Building the Kantorovich potential of five electrons on 9 sites of a honeycomb lattice

A finite lattice model has five electrons, at most one per site. Along two unit vectors at 60°, the sites are A (2,0), B (3,0), C (1,1), D (3,1), E (4,1), F (1,2), G (2,2), H (4,2), J (0,3):

   A B
  C   D E
   F G   H
  J

The Coulomb pair energy 60/r is rounded to w = 60, 35, 30, 23, 20, 17, 17 at squared distances r² = 1, 3, 4, 7, 9, 12, 13. The mean occupations are ρ = A 0.7, B 0.5, C 0.7, D 0.3, E 0.8, F 0.25, G 0.3, H 0.7, J 0.75. A plan is a mixture of configurations (lists of occupied sites) with these means, and V is the least mean repulsion of any plan. No quantum state with these occupations has less.

The pair energies are
   B  C  D  E  F  G  H  J
A 60 60 35 23 35 30 17 23
B    35 60 35 30 35 23 20
C       30 20 60 35 17 35
D          60 35 60 35 23
E             23 35 60 17
F                60 20 60
G                   30 35
H                      17

Given any potential u on the sites, call a configuration's repulsion minus its sum of u its net energy. If c is the lowest of the 126 net energies, averaging gives V ≥ c + Σ u_i ρ_i. Start from the potential of ρ less the one unit of charge nearest the site (its own first), rounded: u = A 130, B 132, C 130, D 150, E 125, F 142, G 133, H 103, J 94. The lowest is ADFHJ, with c = 300 − 130 − 150 − 142 − 103 − 94 = −319, so V ≥ −319 + 611 = 292.

If every lowest configuration has at most k electrons in a set S, but ρ(S) > k, raising u on S by δ gains δ(ρ(S) − k), until a fuller configuration ties. Each step scans many sets for an S with a large gain. It lists the configurations that are lowest, then one that ties with them soonest and its present net energy.
1. S = AE has ρ = 1.5 but gets 1 from ADFHJ. ADEFH has 2 there, at 343 − 130 − 150 − 125 − 142 − 103 = −307, so δ = 12. Now u = (142, 132, 130, 150, 137, 142, 133, 103, 94), c = −331, V ≥ 298.
2. S = CEHJ has ρ = 2.95 but gets 2 from ADEFH, ADEFJ, ADFHJ. ACDEJ has 3 there, at 326 − 142 − 130 − 150 − 137 − 94 = −327, so δ = 4. Now u = (142, 132, 134, 150, 141, 142, 133, 107, 98), c = −339, V ≥ 301.8.
3. S = CEGH has ρ = 2.5 but gets at most 2 from ACDEJ, ACDHJ, ADEFH, ADEFJ, ADFHJ. BCEGJ has 3 there, at 302 − 132 − 134 − 141 − 133 − 98 = −336, so δ = 3. Now u = (142, 132, 137, 150, 144, 142, 136, 110, 98), c = −345, V ≥ 303.3.
4. S = CEH has ρ = 2.2 but gets 2 from ACDEJ, ACDHJ, ADEFH, BCEGJ. ACEGH has 3 there, at 327 − 142 − 137 − 144 − 136 − 110 = −342, so δ = 3. Now u = (142, 132, 140, 150, 147, 142, 136, 113, 98), c = −351, V ≥ 303.9.
5. S = AB has ρ = 1.2 but gets 1 from ACDEJ, ACDHJ, ACEGH, ACEHJ, ADEFH, BCEFH, BCEGJ, BCEHJ. ABEFH has 2 there, at 326 − 142 − 132 − 147 − 142 − 113 = −350, so δ = 1. Now u = (143, 133, 140, 150, 147, 142, 136, 113, 98), c = −352, V ≥ 304.1.
6. S = ABDEGHJ has ρ = 4.05 but gets at most 4 from ABEFH, ACDEJ, ACDHJ, ACEGH, ACEHJ, ADEFH, BCEFH, BCEGJ, BCEHJ. AEGHJ has 5 there, at 287 − 143 − 147 − 136 − 113 − 98 = −350, so δ = 2. Now u = (145, 135, 140, 152, 149, 142, 138, 115, 100), c = −360, V ≥ 304.2.

The lowest configurations can now be mixed into ρ, and such a plan attains the bound:
probability | configuration | repulsion | sum of u
0.25 | BCEGJ | 35 + 35 + 35 + 20 + 20 + 35 + 35 + 35 + 17 + 35 = 302 | 662
0.2 | ABEFH | 60 + 23 + 35 + 17 + 35 + 30 + 23 + 23 + 60 + 20 = 326 | 686
0.2 | ACDHJ | 60 + 35 + 17 + 23 + 30 + 17 + 35 + 35 + 23 + 17 = 292 | 652
0.15 | ACEHJ | 60 + 23 + 17 + 23 + 20 + 17 + 35 + 60 + 17 + 17 = 289 | 649
0.05 | ACDEJ | 60 + 35 + 23 + 23 + 30 + 20 + 35 + 60 + 23 + 17 = 326 | 686
0.05 | ADEFH | 35 + 23 + 35 + 17 + 60 + 35 + 35 + 23 + 60 + 20 = 343 | 703
0.05 | AEGHJ | 23 + 30 + 17 + 23 + 35 + 60 + 17 + 30 + 35 + 17 = 287 | 647
0.05 | BCEHJ | 35 + 35 + 23 + 20 + 20 + 17 + 35 + 60 + 17 + 17 = 279 | 639
Hence V = 0.25·302 + 0.2·326 + 0.2·292 + 0.15·289 + 0.05·326 + 0.05·343 + 0.05·287 + 0.05·279 = 304.2, which is 55.22 below the mean field, Σ_{i<j} w_ij ρ_i ρ_j ≈ 359.42. Relative to that 55.22, the gap was 22% initially, 11% after step 1, 1.6% after step 3 and 0.18% after step 5.